The spinless Salpeter equation for a particle of mass 1 in a logarithmically softened charge

In the continuum in three dimensions (ħ = c = 1), H = √(p² + 1) + V(r), with V = −0.5 ln(1 + 1/r). Bound the lowest level E for ℓ = 0, 1 and 2. Gaps are relative to the binding energy below 1.

Bounds are rounded outwards (lower ones down, upper ones up). Gaps and other percentages come from the printed numbers.

Two local substitutes for the root give lower bounds. One is Herbst's inequality, which in the sector ℓ is |p| ≥ C/r with C = 2Γ(ℓ/2 + 1)²/Γ(ℓ/2 + ½)². It's applied after √(p² + 1) ≥ s|p| + √(1 − s²) for any s in [0, 1]. The other uses that the square root is operator monotone: for any φ(r), 1 + p² ≥ M = 1 + φ′ + (2ℓ + 2)φ/r − φ², so H ≥ V + √M if M ≥ 0. From above, the root lies below each tangent (1 + p² + μ²)/(2μ), which gives a Schrödinger operator, and Ritz's method can take it exactly in momentum space. All bounds are proved in interval arithmetic. Brackets show the gap to the best bound on the other side.

For ℓ = 0, where the binding energy is about 0.0846 (uncertified):
- With C = 2/π and s = 0.45, V + 0.45C/r ≥ −0.06496, with its minimum at r ≈ 1.3, and the mass adds about 0.89303, so E ≥ 0.8280 (103%).
- φ = 0.39 gives M = 0.78/r + 0.8479 and E ≥ 0.9086 (8.0%), tightest at r ≈ 2.8.
- φ = 0.142 + 0.2618r/(0.5 + r) gives M = 0.284/r + 0.979836 + 0.7854/(0.5 + r) − 0.0743512r/(0.5 + r) − 0.2618r/(0.5 + r)² − 0.06853924r²/(0.5 + r)² and E ≥ 0.91478 (0.72%), tightest at r ≈ 1.2 and 5.0.
- The best φ solves a Klein–Gordon problem: a validated node count shows 1 + p² ≥ max(0.91491 − V, 0)², so E ≥ 0.91491 (0.57%).
- The nonrelativistic tangent μ = 1 adds 1 to the level of p²/2 + V, at most −0.079749, so E ≤ 0.92026 (6.3%).
- The tangent μ = 1.062 adds about 1.001810 to the level of p²/2.124 + V, at most −0.083283, so E ≤ 0.91853 (4.3%).
- The radial function e^(−0.39r) has ⟨V⟩ ≈ −0.153535 and ⟨p²⟩ = 0.1521, so Jensen's inequality would put its kinetic term below 1.073360. Its momentum density, ∝ p²/(p² + 0.1521)⁴, gives about 1.068942, so E ≤ 0.91541 (0.59%).
- Polynomials of 4, 6 and 8 terms times e^(−0.6r) give E ≤ 0.9154032, 0.9153930 and 0.9153929 (1.7 s).
So 0.91491 ≤ E ≤ 0.9153929, a gap of 0.57%. The last Ritz step gained under 0.1% of that.

For ℓ = 1, where the binding energy is about 0.0279 (uncertified):
- With C = π/2 and s = 0.28, V + 0.28C/r ≥ −0.00395, with its minimum at r ≈ 7.3, and the mass adds about 0.96000, so E ≥ 0.9560 (58%).
- φ = 0.23 gives M = 0.92/r + 0.9471 and E ≥ 0.97168 (1.5%), tightest at r ≈ 8.6.
- φ = 0.09 + 0.144597r/(0.5 + r) gives M = 0.36/r + 0.9919 + 0.722985/(0.5 + r) − 0.02602746r/(0.5 + r) − 0.144597r/(0.5 + r)² − 0.020908292409r²/(0.5 + r)² and E ≥ 0.972092 (0.058%), tightest at r ≈ 6.4 and ∞.
- The best φ gives E ≥ 0.972096 (0.044%).
- The nonrelativistic tangent μ = 1 adds 1 to the level of p²/2 + V, at most −0.0272624, so E ≤ 0.972738 (2.3%).
- The tangent μ = 1.025 adds about 1.0003049 to the level of p²/2.05 + V, at most −0.0278641, so E ≤ 0.972441 (1.2%).
- The radial function r e^(−0.23r) has ⟨V⟩ ≈ −0.0536277 and ⟨p²⟩ = 0.0529, so Jensen's inequality would put its kinetic term below 1.0261092. Its momentum density, ∝ p⁴/(p² + 0.0529)⁶, gives about 1.0257364, so E ≤ 0.972109 (0.047%).
- Polynomials of 4, 6 and 8 terms times r e^(−0.3r) give E ≤ 0.97210868, 0.97210827 and 0.97210825 (1.8 s).
So 0.972096 ≤ E ≤ 0.97210825, a gap of 0.044%. The last Ritz step gained 0.16% of that.

For ℓ = 2, where the binding energy is about 0.0132 (uncertified):
- With C = 8/π and s = 0.19, V + 0.19C/r ≥ −0.00027, with its minimum at r ≈ 30, and the mass adds about 0.98178, so E ≥ 0.9815 (40%).
- φ = 0.16 gives M = 0.96/r + 0.9744 and E ≥ 0.986738 (0.49%), tightest at r ≈ 18.
- φ = 0.16192 − 0.04598r/(4 + r²) gives M = 0.97152/r + 0.9737819136 − 0.32186/(4 + r²) + 0.0148901632r/(4 + r²) + 0.0898458396r²/(4 + r²)² and E ≥ 0.9868014 (0.012%), tightest at r ≈ 28.
- The best φ gives E ≥ 0.98680238 (0.0045%).
- The nonrelativistic tangent μ = 1 adds 1 to the level of p²/2 + V, at most −0.013062400, so E ≤ 0.98693760 (1.0%).
- The tangent μ = 1.013 adds about 1.000083416 to the level of p²/2.026 + V, at most −0.013222470, so E ≤ 0.98686095 (0.44%).
- The radial function r² e^(−0.16r) has ⟨V⟩ ≈ −0.025855589 and ⟨p²⟩ = 0.0256, so Jensen's inequality would put its kinetic term below 1.012719113. Its momentum density, ∝ p⁶/(p² + 0.0256)⁸, gives about 1.012658651, so E ≤ 0.98680307 (0.0052%).
- Polynomials of 4, 6 and 8 terms times r² e^(−0.25r) give E ≤ 0.98681712, 0.98680315 and 0.98680297 (2.0 s).
So 0.98680238 ≤ E ≤ 0.98680297, a gap of 0.0045%. The last Ritz step gained 31% of that.

The step from ℓ = 0 to ℓ = 1 is therefore between 0.05670 and 0.05720.